N-representability conditions along a potential curve: starting from two S–F σ bonds of sulfur difluoride

We compare three geometries.
A. Sulfur difluoride (F₂S, SMILES FSF, with its heavy atoms numbered from the left). Bond lengths in Å: F1–S, S–F3 1.63.
B. Sulfur difluoride, with its F1–S and S–F3 bonds stretched from 1.63 to 2.10 Å.
C. Sulfur difluoride, with its F1–S and S–F3 bonds stretched from 1.63 to 2.85 Å.

We keep 4 electrons in 4 atom-centred combinations of RHF/6-31G orbitals, and freeze the other 30. They are 1 = sp(F1→S), 2 = sp(S→F1), 3 = sp(S→F3), 4 = sp(F3→S). At B, 1 = p(F1→S), 2 = p(S→F1), 3 = p(S→F3) and 4 = p(F3→S). At C, 1 = p(F1→S), 2 = p(S→F1), 3 = p(S→F3) and 4 = p(F3→S).

H = Σ h_pq E_pq + ½ Σ (pq|rs)(E_pq E_rs − δ_qr E_ps), where E_pq = a_p†a_q + b_p†b_q, and a and b annihilate up and down electrons. Our bounds are for this finite model, defined by these rounded integrals, with h_pq = h_qp, (pq|rs) = (qp|rs) = (rs|pq) and all others zero. Repulsion integrals under 2 were replaced by their mean field. All energies are in millihartree. H leaves out the nuclear repulsion and the frozen electrons' energy, which change with the geometry, so only the gaps can be compared between geometries. Each integral is given at A/B/C.
h11 = −2247/−1691/−1367, h22 = −1716/−1460/−1249, h33 = −1716/−1460/−1249, h44 = −2247/−1691/−1367, h12 = −386/−143/−28, h13 = −32/−3/1, h14 = −6/0/−2, h23 = −115/−39/−2, h24 = −32/−3/1, h34 = −386/−143/−28
(11|11) = 1049/934/880, (11|22) = 425/313/214, (11|33) = 333/254/186, (11|44) = 249/180/127, (22|22) = 531/501/473, (22|33) = 465/441/420, (22|44) = 333/254/186, (33|33) = 531/501/473, (33|44) = 425/313/214, (44|44) = 1049/934/880
(12|12) = 16/7/2, (13|13) = 2/0/0, (23|23) = 38/31/27, (24|24) = 2/0/0, (34|34) = 16/7/2
(11|12) = 12/−9/−15, (11|13) = −6/−2/0, (11|14) = 5/0/0, (11|23) = 20/7/0, (11|24) = −2/0/0, (22|12) = 32/11/−2, (22|13) = 2/0/0, (22|23) = 14/5/0, (22|34) = 12/2/−4, (33|12) = 12/2/−4, (33|23) = 14/5/0, (33|24) = 2/0/0, (33|34) = 32/11/−2, (44|13) = −2/0/0, (44|14) = 5/0/0, (44|23) = 20/7/0, (44|24) = −6/−2/0, (44|34) = 12/−9/−15
(12|23) = 5/2/0, (23|34) = 5/2/0

We want one set of conditions that bounds the energy E of the lowest singlet well at all three geometries. Which are needed where? The variational 2-RDM (two-electron reduced density matrix) lower bound, or bootstrap, is a semidefinite program. Its unknowns are the one- and two-body moments (expectation values), and it minimizes ⟨H⟩ under conditions that the true state meets. The moments that it finds, the minimizer, need not be those of any state. They can be taken real, and averaged over spin rotations. We start with the sum rules ⟨N⟩ = 4, ⟨E_pq N⟩ = 4⟨E_pq⟩ and ⟨S²⟩ = 0, and with ⟨O†O⟩ ≥ 0 for every O that removes two electrons (the P condition), adds two (Q) or moves one (G). At each step we try further conditions, going on to larger ones, up to a limit, if none gains much. We shortlist them by their results, and from that list keep the cheapest that lowers the largest gap at least three quarters as much as the best.

For orbital 1, say, α1 = a1†a1, β1 = b1†b1, α1′ = 1 − α1, n1 = E11, q1 = n1 − 1, S1 is its spin, and s1 projects on single occupation. Numbers are computed in floating point unless they are called proved. Proved bounds are rounded outwards. Unproved energies and gains can be off by 1 in their last digit, as we round them so that they add up. Working uses the printed numbers, an expectation value given without working uses the unrounded moments, and a 0 may be a small number rounded.

The upper bounds come from trial states. Their main configurations are given as the number of electrons in each orbital, with their weights rounded down.
At A, the lowest singlet eigenvector is at −6998.701, with 1111 23.3%, 2011 22.6%, 1102 22.6%, 2002 20.8%, 2020 2.3%, 0202 2.3%.
At B, the lowest singlet eigenvector is at −4906.339, with 1111 46.9%, 2011 19.7%, 1102 19.7%, 2002 6.7%, 1120 2.1%, 0211 2.1%.
At C, the lowest singlet eigenvector is at −3939.419, with 1111 91.0%, 2011 3.9%, 1102 3.9%, 1120 0.39%, 0211 0.39%, 2002 0.10%.

Step 1. P, Q and G leave gaps of 0.305, 1.547 and 4.041.

We look at A. We show a few of the moments, rounded, in units of 10⁻⁵. We mostly pick ones that differ a lot from the trial state's, or that a test below depends on.
moment | meaning | trial state | minimizer
S1·S2 | spin correlation of sp(F1→S) and sp(S→F1) | −36249 | −36318
S1·S3 | spin correlation of sp(F1→S) and sp(S→F3) | −369 | −704
S1·S4 | spin correlation of sp(F1→S) and sp(F3→S) | −27 | 346
S2·S3 | spin correlation of sp(S→F1) and sp(S→F3) | 128 | 464
S2·S4 | spin correlation of sp(S→F1) and sp(F3→S) | −369 | −704
E21 | an electron from sp(F1→S) to sp(S→F1) | 88715 | 88723
E32² | a pair from sp(S→F1) to sp(S→F3) | 186 | −227
Against the trial state, the minimizer changes the terms of H that move no electrons by −0.21. Among the others, it saves most on moving a pair from sp(S→F1) to sp(S→F3) (−0.16), then an electron from sp(F1→S) to sp(S→F1) (−0.13), then an electron from sp(S→F3) to sp(F3→S) (−0.13).

To find the numbered tests, we scan thousands of simple inequalities at the minimizer, and pick a few that it breaks, favouring short ones with a large estimated gain.

Erdahl's T1 condition is ⟨O†O + OO†⟩ ≥ 0 for any sum O of products of three annihilators. The three-body terms cancel.
(1) This tests the amplitude for moving an electron from sp(S→F1) to sp(F3→S) with the T1 operators u = a1a2b3, v = a3a4b4 and w = a1a3b4, writing (u,v) for ⟨u†v + vu†⟩.
(u,u) = ⟨α1α2β3 + α1′α2′β3′⟩ = ⟨1 − α1 − α2 − β3 + α1α2 + α1β3 + α2β3⟩ = 160
(v,v) = ⟨α3α4β4 + α3′α4′β4′⟩ = ⟨1 − α3 − α4 − β4 + α3α4 + α3β4 + α4β4⟩ = 164
(w,w) = ⟨α1α3β4 + α1′α3′β4′⟩ = ⟨1 − α1 − α3 − β4 + α1α3 + α1β4 + α3β4⟩ = 23981
(u,v) = 0
(u,w) = ⟨a3†b4†b3a2⟩ = 1749
(v,w) = ⟨a4†a1 − a4†a1α3 − a4†a1β4⟩ = 984
For O = 20u + 11v − 2w, (O,O) = 400(160) + 121(164) + 4(23981) + 440(0) − 80(1749) − 44(984) = −3448, which is impossible. The trial state gives 2549.

We look at B. The unit is now 10⁻⁴.
moment | meaning | trial state | minimizer
q2q3 | excess electrons in p(S→F1) times excess electrons in p(S→F3) | 442 | 337
S1·S4 | spin correlation of p(F1→S) and p(F3→S) | 254 | 484
S2·S3 | spin correlation of p(S→F1) and p(S→F3) | 265 | 508
E32² | a pair from p(S→F1) to p(S→F3) | 5 | −83
E12E32 | electrons from p(S→F1) to p(F1→S) and from p(S→F1) to p(S→F3) | 203 | 185
Against the trial state, the minimizer changes the terms of H that move no electrons by −3.31. Among the others, it saves most on moving a pair from p(S→F1) to p(S→F3) (−0.27).

(2) This tests the amplitude for moving two electrons from p(F1→S) and p(S→F3) to p(S→F1) and p(F3→S) with the T1 operators u = a1a2b3, v = b1a2a3 and w = a2b2a4.
(u,u) = ⟨α1α2β3 + α1′α2′β3′⟩ = ⟨1 − α1 − α2 − β3 + α1α2 + α1β3 + α2β3⟩ = 6
(v,v) = ⟨β1α2α3 + β1′α2′α3′⟩ = ⟨1 − β1 − α2 − α3 + β1α2 + β1α3 + α2α3⟩ = 3785
(w,w) = ⟨α2β2α4 + α2′β2′α4′⟩ = ⟨1 − α2 − β2 − α4 + α2β2 + α2α4 + β2α4⟩ = 1371
(u,v) = ⟨−a1†b3†b1a3⟩ = −345
(u,w) = ⟨a4†b2†b3a1⟩ = 97
(v,w) = ⟨−a4†b2†b1a3⟩ = −1968
For O = 7u + v + w, (O,O) = 49(6) + 3785 + 1371 + 14(−345) + 14(97) + 2(−1968) = −1958, which is impossible. The trial state gives 139.

We look at C.
moment | meaning | trial state | minimizer
S1·S2 | spin correlation of p(F1→S) and p(S→F1) | −6085 | −7007
S1·S3 | spin correlation of p(F1→S) and p(S→F3) | −3082 | −2239
S2·S3 | spin correlation of p(S→F1) and p(S→F3) | 2007 | 2115
S2·S4 | spin correlation of p(S→F1) and p(F3→S) | −3082 | −2239
E21 | an electron from p(F1→S) to p(S→F1) | 3484 | 3732
Against the trial state, the minimizer changes the terms of H that move no electrons by +0.96. Among the others, it saves most on moving an electron from p(F1→S) to p(S→F1) (−2.49), then an electron from p(S→F3) to p(F3→S) (−2.49).

(3) W = S1·S2 − S2·S3 vanishes unless p(S→F1) has an unpaired electron. If only orbital 1 has one too, W ≥ −¾, and if only 3 has, W ≥ −¼. If both have, W is 0 in the quartet and ±½√3 in the doublets. So, rounding down, W ≥ −⅞ s2.
⟨⅞ s2 + S1·S2 − S2·S3⟩ = ⅞(9509) + (−7007) − 2115 ≈ −802, which is impossible. The trial state gives 261.

T2 is like T1, but for products of a creator followed by two annihilators. Braces limit O to some orbitals. Doublet or quartet limits O to that spin.
A condition's cost is its number of Lagrange multipliers: one for an equation or inequality, and r(r + 1)/2 for each spin block with r rows, which makes 424 for P, Q and G. Its gain is the rise in the bound when we add it and solve again.
To search for good orbitals for a type of condition, we estimate the gains of many choices at one geometry, solve with up to three of the most promising, and list the best at that geometry. Other candidates may just take the orbitals of a numbered test. In all we solve with 11 conditions, and list 7.
condition | cost | gain at A | gain at B | gain at C | largest gap
(2) alone | 1 | 0.000 | 0.782 | 0.750 | 3.291
(2) with any coefficients | 6 | 0.000 | 0.887 | 2.180 | 1.861
quartet T1 | 10 | 0.000 | 0.000 | 0.000 | 4.041
(1) for every choice of orbitals | 24 | 0.041 | 0.000 | 0.000 | 4.041
(3) for every choice of orbitals | 24 | 0.000 | 0.000 | 1.563 | 2.478
T2 on {1,2} | 39 | 0.000 | 0.000 | 0.000 | 4.041
quartet T2 on {1,2,4} | 45 | 0.130 | 0.955 | 2.227 | 1.814
We keep (2) with any coefficients, and the gaps become 0.305, 0.660 and 1.861.

Step 2. The largest gap is at C.
moment | meaning | trial state | minimizer
q1q4 | excess electrons in p(F1→S) times excess electrons in p(F3→S) | 6 | −110
S1·S3 | spin correlation of p(F1→S) and p(S→F3) | −3082 | −2936
S2·S4 | spin correlation of p(S→F1) and p(F3→S) | −3082 | −2936
E43 | an electron from p(S→F3) to p(F3→S) | 3484 | 3589
E42E13 | electrons from p(S→F1) to p(F3→S) and from p(S→F3) to p(F1→S) | −795 | 1084

(4) This tests the amplitude for moving two electrons from p(S→F1) and p(S→F3) to p(F1→S) and p(F3→S) with the T1 operators u = b2a3a4, v = a1a4b4 and w = a2a3b4.
(u,u) = ⟨β2α3α4 + β2′α3′α4′⟩ = ⟨1 − β2 − α3 − α4 + β2α3 + β2α4 + α3α4⟩ = 632
(v,v) = ⟨α1α4β4 + α1′α4′β4′⟩ = ⟨1 − α1 − α4 − β4 + α1α4 + α1β4 + α4β4⟩ = 201
(w,w) = ⟨α2α3β4 + α2′α3′β4′⟩ = ⟨1 − α2 − α3 − β4 + α2α3 + α2β4 + α3β4⟩ = 6069
(u,v) = ⟨a1†b4†b2a3⟩ = 221
(u,w) = ⟨−a2†b4†b2a4⟩ = −1957
(v,w) = ⟨a1†a4†a3a2⟩ = −321
For O = 7u − 3v + 2w, (O,O) = 49(632) + 9(201) + 4(6069) − 42(221) + 28(−1957) − 12(−321) = −3173, which is impossible. The trial state gives 3112.

(5) X = q1 + q4, the electrons in p(F1→S) and p(F3→S) less 2, takes integer values, so X² ≥ X.
⟨X⟩ = ⟨q1 + q4⟩ = 424 + 438 = 862
⟨X²⟩ = ⟨2 − s1 − s4 + 2 q1q4⟩ = 20000 − 9502 − 9488 + 2(−110) = 790
⟨½X(X − 1)⟩ = ½(790) − ½(862) = −36, which is impossible. The trial state gives 91. Mixing in 36/127 ≈ 28% of the trial state would repair it, so alone it can close at most that much of the gap.

T2′ extends T2 by letting each of its two squares add its own single annihilators, on any of the same orbitals, to O. Three sets in braces give the orbitals for each of O's three factors. We can ask that a few orbitals have a positive reduced density matrix, with only the electron numbers and spins that the other orbitals can complete. Its higher moments are new unknowns, shared with any other condition on those orbitals.
We solve with 18 conditions, and list 10.
condition | cost | gain at A | gain at B | gain at C | largest gap
(5) alone | 1 | 0.000 | 0.000 | 0.087 | 1.774
(4) with any coefficients | 6 | 0.000 | 0.000 | 0.221 | 1.640
doublet T2 on {2}†{3,4}{3,4} | 10 | 0.000 | 0.000 | 0.031 | 1.830
quartet T1 | 10 | 0.000 | 0.000 | 0.000 | 1.861
density matrix of {1,4} | 15 | 0.000 | 0.000 | 0.087 | 1.774
(4) for every choice of orbitals | 24 | 0.000 | 0.000 | 0.141 | 1.720
T1 on {2,3,4} | 37 | 0.056 | 0.073 | 0.037 | 1.824
quartet T2 on {2,3,4}†{1,3}{2,3} | 45 | 0.159 | 0.145 | 0.333 | 1.528
T2′ on {1,2}†{3,4}{3,4} | 139 | 0.000 | 0.042 | 0.714 | 1.147
T1 on {3,4}{1,2,4}{2,3,4} | 146 | 0.290 | 0.391 | 0.894 | 0.967
We keep T2′ on {1,2}†{3,4}{3,4}, and the gaps become 0.305, 0.618 and 1.147.

Step 3. The largest gap is at C.
moment | meaning | trial state | minimizer
q3q4 | excess electrons in p(S→F3) times excess electrons in p(F3→S) | −454 | −498
S1·S3 | spin correlation of p(F1→S) and p(S→F3) | −3082 | −2766
S2·S4 | spin correlation of p(S→F1) and p(F3→S) | −3082 | −2768
E43 | an electron from p(S→F3) to p(F3→S) | 3484 | 3611
E32q4 | an electron from p(S→F1) to p(S→F3), times excess electrons in p(F3→S) | 7 | 20

(6) This tests the amplitude for moving an electron from p(S→F1) to p(S→F3) with the T1 operators u = a3a4b4 and v = a2a4b4.
(u,u) = ⟨α3α4β4 + α3′α4′β4′⟩ = ⟨1 − α3 − α4 − β4 + α3α4 + α3β4 + α4β4⟩ = −1, which is already impossible
(v,v) = ⟨α2α4β4 + α2′α4′β4′⟩ = ⟨1 − α2 − α4 − β4 + α2α4 + α2β4 + α4β4⟩ = 278
(u,v) = ⟨−a3†a2 + a3†a2α4 + a3†a2β4⟩ = 10
For O = 20u − v, (O,O) = 400(−1) + 278 − 40(10) = −522, which is impossible. The trial state gives 105. So alone it can close at most 522/627 ≈ 83% of the gap.

We solve with 16 conditions, and list 10.
condition | cost | gain at A | gain at B | gain at C | largest gap
(6) alone | 1 | 0.000 | 0.000 | 0.005 | 1.142
quartet T1 | 10 | 0.000 | 0.000 | 0.000 | 1.147
(6) for every choice of orbitals | 24 | 0.000 | 0.000 | 0.005 | 1.142
doublet T2 on {3,4}†{1,2}{1,2} | 36 | 0.000 | 0.000 | 0.276 | 0.871
T2 on {1,2} | 39 | 0.000 | 0.000 | 0.000 | 1.147
quartet T2 on {1,2,3}†{2,4}{3,4} | 45 | 0.159 | 0.128 | 0.068 | 1.079
all of T1 | 220 | 0.302 | 0.455 | 0.502 | 0.645
density matrices of {1,2,3}, {1,3,4} and {2,3,4} | 234 | 0.305 | 0.618 | 1.147 | 0.000
quartet T2 | 300 | 0.302 | 0.455 | 0.502 | 0.645
T2′ on {1,4}†{1,2,3}{1,2,3} | 372 | 0.157 | 0.169 | 0.607 | 0.540
We keep the density matrices of {1,2,3}, {1,3,4} and {2,3,4}, and the gaps become 0.000, 0.000 and 0.000.

The non-parallelity error, the largest gap less the smallest, has gone from 3.736 to 0.000. For comparison, P, Q and G would leave 0.003, 0.163 and 0.645 with all of T1 at a cost of 220, or 0.000, 0.023 and 0.159 with all of T2′ at a cost of 2928.

For the conditions that we kept, the Lagrange multipliers write H as a constant plus terms with nonnegative expectation values (a sum-of-squares certificate, too long to print). Rounding them and the trial states, checking in exact arithmetic and rounding the result outwards proves −6998.702 ≤ E(A) ≤ −6998.701, −4906.340 ≤ E(B) ≤ −4906.339 and −3939.420 ≤ E(C) ≤ −3939.419.